Boundary terms in a cluster bound for the periodic Anderson model on the two-leg ladder at n = 3/2

Spin-½ electrons move on an infinite one-dimensional lattice with sites A and B in each cell. Each site i also has a second orbital, labelled i′. Each cell's bonds, with the far end's cell offset in brackets, are of two types:
  α (legs): A–A(1), B–B(1), with t = 1
  β (rungs): A–B, with t = 0.5
Each site has three bonds.

  H = −Σ_bonds t T_ij + Σ_sites [U₂ d_i′ + ε′ n_i′ − v T_ii′],

with T_ij = Σ_σ (c†_iσ c_jσ + h.c.), n_i = n_i↑ + n_i↓ and d_i = n_i↑ n_i↓. Here U₂ = 6, ε′ = −3 and v = 0.5. There are n = 3/2 electrons per site, or 3 per cell, and e is the ground-state energy per site.

Take the cluster A0 B0 A1, with sites numbered 1 to 3 in that order. Sites are named by position, so B1 is site B of cell 1. Which equalities between the means of equivalent operators raise its lower bound on e most, starting from equal weights?

Bounds are rounded outwards (lower ones down, upper ones up). Gaps and percentages come from the printed numbers.

Averaging a ground state over the lattice's symmetries keeps its energy and gives equivalent terms equal means. All sites are equivalent. So if a cluster operator h has the same total coefficient, for each type of term, as one cell of H − μ Σ (n_i + n_i′), then 2e − 3μ = ⟨h⟩, which is at least the lowest level λ of h over all sectors of particle number and Sᶻ. Each bound has its own best μ, and a cluster's means refer to a mixture of the lowest states of h with the right density. The cluster has the bonds α 13, β 12. Equal weights give
  h = −(1/3)(T_11′ + T_22′ + T_33′) − 2 T_13 − 0.5 T_12 + 4(d_1′ + d_2′ + d_3′) − 2(n_1′ + n_2′ + n_3′) − μ[(2/3)(n_1 + n_1′ + n_2 + n_2′ + n_3 + n_3′)],
and e ≥ −4.7098 at μ ≈ −2.44. The largest sector has 400 states. Some of the means that should agree are (uncertified)
  n_1′ 0.864, n_2′ 0.971, n_3′ 0.877;
  T_11′ 0.480, T_22′ 0.318, T_33′ 0.457;
  n_1 0.882, n_2 0.075, n_3 0.831.

Upper bounds come from trial states. Uncorrelated sites, filled at random so as to minimize just the on-site terms, have energy about −3.1920. A Hartree–Fock state (local spins up to 0.49 per orbital, a net spin of 0.47 per site) gives e ≤ −4.0291. Matrix-product states of bond dimension 16, 40 and 100 give e ≤ −3.9767, −4.0135 and −4.0261. A gap is the distance from a lower bound to −4.0291, relative to the energy −3.1920 + 4.0291 = 0.8371 gained over the uncorrelated sites.

If operators F and G are equivalent in the lattice, a multiple of F − G may be added to h, and the best one forces ⟨F⟩ = ⟨G⟩. We write S_i for the spin at i, X_ij = Σ_σ (c†_iσ c_jσ + h.c.) n_i,−σ, Y_ij = Σ_σ (c†_iσ c_jσ + h.c.)(n_i,−σ − n_j,−σ)² and S_ij = ½ c†_i σ c_j + h.c. (σ being the Pauli matrices). For the five types of operator whose means disagree most, among simple ones on up to three orbitals, imposing just the most violated relation gives
  n_1 − n_2, with mean 0.807: e ≥ −4.4206;
  n_1 n_2′ − n_1′ n_2, with mean 0.792: e ≥ −4.5079;
  n_2′ n_3 − n_2 n_3′, with mean 0.741: e ≥ −4.5278;
  n_1 n_1′ − n_2 n_2′, with mean 0.682: e ≥ −4.5140;
  n_1 n_1′ n_2′ − n_1′ n_2 n_2′, with mean 0.667: e ≥ −4.4826.
Each step below makes such trials and keeps the best, reoptimizing all coefficients. An arrow is a translation, and ~ another symmetry.
step | F | G | their sites | ⟨F⟩, ⟨G⟩ before | both after | lower bound | its rise as a share of the starting gap
1 | n_1 | n_2 | A0 ~ B0 | 0.882, 0.075 | 0.511 | −4.4206 | 42%
2 | n_3 n_3′ | n_2 n_2′ | A1 ~ B0 | 0.609, 0.371 | 0.471 | −4.4062 | 2.1%
3 | n_1′ T_33′ | n_3′ T_11′ | A0 A1 ~ A1 A0 | 0.702, 0.308 | 0.490 | −4.3987 | 1.1%
4 | n_2′ n_3 | n_2 n_3′ | B0 A1 ~ B0 A1 | 0.571, 0.514 | 0.535 | −4.3969 | 0.3%
5 | T_22′ | T_11′ | B0 ~ A0 | 0.592, 0.492 | 0.509 | −4.3944 | 0.4%
6 | n_3 T_22′ | n_2 T_33′ | A1 B0 ~ B0 A1 | 0.315, 0.262 | 0.291 | −4.3934 | 0.1%
7 | n_3′ T_1′3 | n_1′ T_13′ | A1 A0 ~ A0 A1 | 0.372, 0.303 | 0.333 | −4.3924 | 0.1%
8 | X_3′3 | X_2′2 | A1 ~ B0 | 0.093, 0.052 | 0.071 | −4.3905 | 0.3%
9 | Y_2′3 | Y_23′ | B0 A1 ~ B0 A1 | 0.051, 0.014 | 0.034 | −4.3895 | 0.1%
10 | S_2′·S_23 | S_3′·S_23 | B0 A1 ~ A1 B0 | −0.055, −0.089 | −0.074 | −4.3890 | 0.1%
11 | X_1′2 | X_2′1 | A0 B0 ~ B0 A0 | 0.073, 0.048 | 0.057 | −4.3882 | 0.1%
12 | n_2′ | n_1′ | B0 ~ A0 | 0.941, 0.919 | 0.931 | −4.3869 | 0.2%
13 | T_2′3 | T_23′ | B0 A1 ~ B0 A1 | 0.090, 0.029 | 0.047 | −4.3863 | 0.1%
14 | n_1 S_1′·S_2′ | n_2 S_1′·S_2′ | A0 B0 ~ B0 A0 | −0.113, −0.137 | −0.099 | −4.3860 | 0.04%
15 | n_3 S_2′·S_3′ | n_2 S_2′·S_3′ | A1 B0 ~ B0 A1 | −0.130, −0.159 | −0.105 | −4.3856 | 0.1%

Steps 2, 3, 4, 6, 7, 8, 9, 10, 11, 13, 14 and 15 bring in operators that h did not contain. Rounded to three decimals, the final certificate, at μ = −2.145, adds to h
  0.877(n_1 − n_2) − 0.058(n_3 n_3′ − n_2 n_2′) − 0.038(n_1′ T_33′ − n_3′ T_11′) + 0.356(n_2′ n_3 − n_2 n_3′) + 0.252(T_22′ − T_11′) + 0.074(n_3 T_22′ − n_2 T_33′) + 0.043(n_3′ T_1′3 − n_1′ T_13′) + 0.168(X_3′3 − X_2′2) + 0.052(Y_2′3 − Y_23′) + 0.074(S_2′·S_23 − S_3′·S_23) + 0.244(X_1′2 − X_2′1) + 0.293(n_2′ − n_1′) + 0.042(T_2′3 − T_23′) + 0.053(n_1 S_1′·S_2′ − n_2 S_1′·S_2′) + 0.042(n_3 S_2′·S_3′ − n_2 S_2′·S_3′).
With 0, 1, 2, … electrons the lowest levels are about 0.00, −1.09, −1.88, −2.25, −2.337, −2.336, −2.02, −1.46, 1.18, 4.09, 8.08, 12.48, 17.16. The proved minimum gives e ≥ [−2.3369 − 2.145 × 3]/2 ≥ −4.3860. A separate certificate, not shown, has less rounded coefficients, and its own minimum over all particle numbers gives −4.3856.

Optimizing the weights of H's terms imposes 8 relations and gives −4.3886. Whole families (on any orbitals, primed or not), with P_ij = c†_i↑ c†_i↓ c_j↓ c_j↑ + h.c. and R_kij = c†_k↑ c†_k↓ (c_i↓ c_j↑ + c_j↓ c_i↑) + h.c., add to that:
family | more relations | lower bound | share of that gap closed
+ n_k S_i·S_j | 18 | −4.3839 | 1.3%
+ S_k·S_ij | 18 | −4.3848 | 1.1%
+ X_ij | 16 | −4.3855 | 0.9%
+ n_k T_ij | 18 | −4.3870 | 0.4%
+ d_k S_i·S_j | 18 | −4.3871 | 0.4%
+ S_i·S_j | 5 | −4.3873 | 0.4%
+ R_kij | 18 | −4.3874 | 0.3%
+ Y_ij | 5 | −4.3878 | 0.2%
+ T_ij | 3 | −4.3879 | 0.2%
+ P_ij | 5 | −4.3880 | 0.2%
+ n_i d_j | 16 | −4.3881 | 0.1%
+ d_k T_ij | 18 | −4.3881 | 0.1%
+ n_i n_j | 5 | −4.3883 | 0.1%
+ d_i | 2 | −4.3884 | 0.1%
+ n_k n_i n_j | 6 | −4.3884 | 0.1%
+ the families on up to two orbitals together | 62 | −4.3836 | 1.4%
The first eight families' largest mismatches at the optimized weights are n_3 S_2′·S_3′ −0.112 against n_2 S_2′·S_3′ −0.146; S_2′·S_12 −0.057 against S_1′·S_12 −0.110; X_32′ 0.026 against X_23′ −0.0002; n_3′ T_2′3 0.068 against n_2′ T_23′ 0.012; d_3 S_2′·S_3′ −0.021 against d_2 S_2′·S_3′ −0.029; S_1·S_3′ −0.063 against S_1′·S_3 −0.092; R_322′ 0.015 against R_233′ −0.012; Y_11′ 0.231 against Y_22′ 0.208.
The family d_i d_j, with five relations, gains next to nothing alone and has no row. The last row took 12 s from a warm start, and the 15 chosen relations reach 99.4% of its gain over their starting point.

The gap 0.3545 of the best bound splits among the terms of H by the difference of their uncertified means:
term | coefficient per site | mean in the bound | in the best trial state | part of the gap
d_i′ | 6 | 0.0034 | 0.0030 | −0.002
n_i′ | −3 | 0.9312 | 0.9826 | −0.154
T_ii′ | −0.5 | 0.4760 | 0.2925 | 0.092
T_ij on α bonds | −1 | 1.1181 | 0.8388 | 0.279
T_ij on β bonds | −0.25 | 1.0168 | 0.4585 | 0.140

Result: −4.3836 ≤ e ≤ −4.0291, a gap of 42%. The lower bound comes from adding the families on up to two orbitals together, by a separate certificate that is not shown.